The mixture A₁₀B₃ in a one-dimensional trap, with contact forces

Ten bosons A of mass 3 and three bosons B of mass 1 move in ℝ, each with p²/2m + ½mx² (ħ = ω = 1). A pair at distance r has V = 0.25δ(r) for AA, V = 0.5δ(r) for AB and V = −0.5δ(r) for BB. E is the ground-state energy.

Bounds, including those on the pairs' levels, are rounded outwards (lower ones down, upper ones up). The gap and percentages come from the printed numbers.

The total mass is 30 + 3 = 33. Post's identity makes H − 1/2 a sum of pair terms ½wp² + ½kr² + V, with k = mm′/33 and w = (m + m′)²/(33mm′). For gδ(r) the lowest level is η√(wk), where 2Γ(¾ − η/2)/Γ(¼ − η/2) = −γ and γ = g/(w³k)^¼.
pair | number | k | w | √(wk) | γ | η | level ≥
AA | 45 | 3/11 | 4/33 | 0.18182 | 1.684 | 1.03628 | 0.1884
AB | 30 | 1/11 | 16/99 | 0.1212 | 3.5724 | 1.2291 | 0.1489
BB | 3 | 1/33 | 4/33 | 0.06061 | −5.83363 | −17.0083 | −1.0309
So E ≥ 0.5 + 45 × 0.1884 + 30 × 0.1489 − 3 × 1.0309 = 10.3523.

The internal kinetic energy of A₁₀ and B₃ can be reshared, since any normalized mix of pᵢ − P/N, pⱼ − P′/N′ and two species' relative momentum is conjugate to r, with P and P′ their total momenta. A share s from N bosons of total mass M gives like pairs w = 4s/M, and n unlike pairs √w = Σ√(s(N − 1)²/Mn) + √((M + M′)²/33MM′n). A gives 0.83 (was 10/11) to AA and 0.17 (was 1/11) to AB; B gives 0.5 (was 10/11) to AB and 0.5 (was 1/11) to BB (30 ms to optimize).
pair | w, rounded down | √(wk) | γ | η | level ≥
AA | 0.83 × 2/15 ≥ 0.11066 | 0.1737 | 1.803 | 1.0553 | 0.1833
AB | [√(0.17 × 9/100) + √(0.5 × 2/45) + √(11/900)]² ≥ 0.14693 | 0.1156 | 3.837 | 1.2445 | 0.1438
BB | 0.5 × 4/3 ≥ 0.66666 | 0.14213 | −1.624315 | −1.23764 | −0.1760
Now E ≥ 0.5 + 45 × 0.1833 + 30 × 0.1438 − 3 × 0.1760 = 12.5345.

From above take exp(−½Σar²), with a = 0.15 for AA, 0.018 for AB and 0.17 for BB. A pair has ⟨r²⟩ = (1/2)R and ⟨δ⟩ = 1/√(πR), where R is its resistance in a network of conductances a. Modes within A have stiffness 10 × 0.15 + 3 × 0.018 = 1.554 and within B have stiffness 10 × 0.018 + 3 × 0.17 = 0.69. Energies are rounded up.
pair | R | (1/4)a(1/m + 1/m′) | (1/4)kR | ⟨V⟩ | all such pairs
AA | 2/1.554 ≈ 1.287 | 0.0250 | 0.0878 | 0.1244 | 10.6740
AB | (9/10)/1.554 + (2/3)/0.69 + 1/0.5400 ≈ 3.397 | 0.0060 | 0.0773 | 0.1531 | 7.0920
BB | 2/0.69 ≈ 2.899 | 0.0850 | 0.0220 | −0.1656 | −0.1758
With the centre of mass, E ≤ 18.0902.

So 12.5345 ≤ E ≤ 18.0902. The gap 5.5557 is 52% of the trial state's Σ|⟨V⟩| = 10.7, and resharing closed 28% of Post's. Gaussians of the unrounded widths overshoot the reshared levels by totals of 2.2678 for AA, 2.9224 for AB and 0.2697 for BB, leaving 0.0958 for the trial state's extra kinetic energy and rounding. Repulsion wins, as E is above the free 6.5.

Changing only AB gives:
V for AB | A's share to AB | Post | reshared | upper
−0.5δ(r) | 0.73 | −17.248 | −7.165 | 3.375
0.25δ(r) | 0.11 | 9.710 | 11.973 | 15.591
δ(r) | 0.23 | 10.799 | 12.970 | 22.112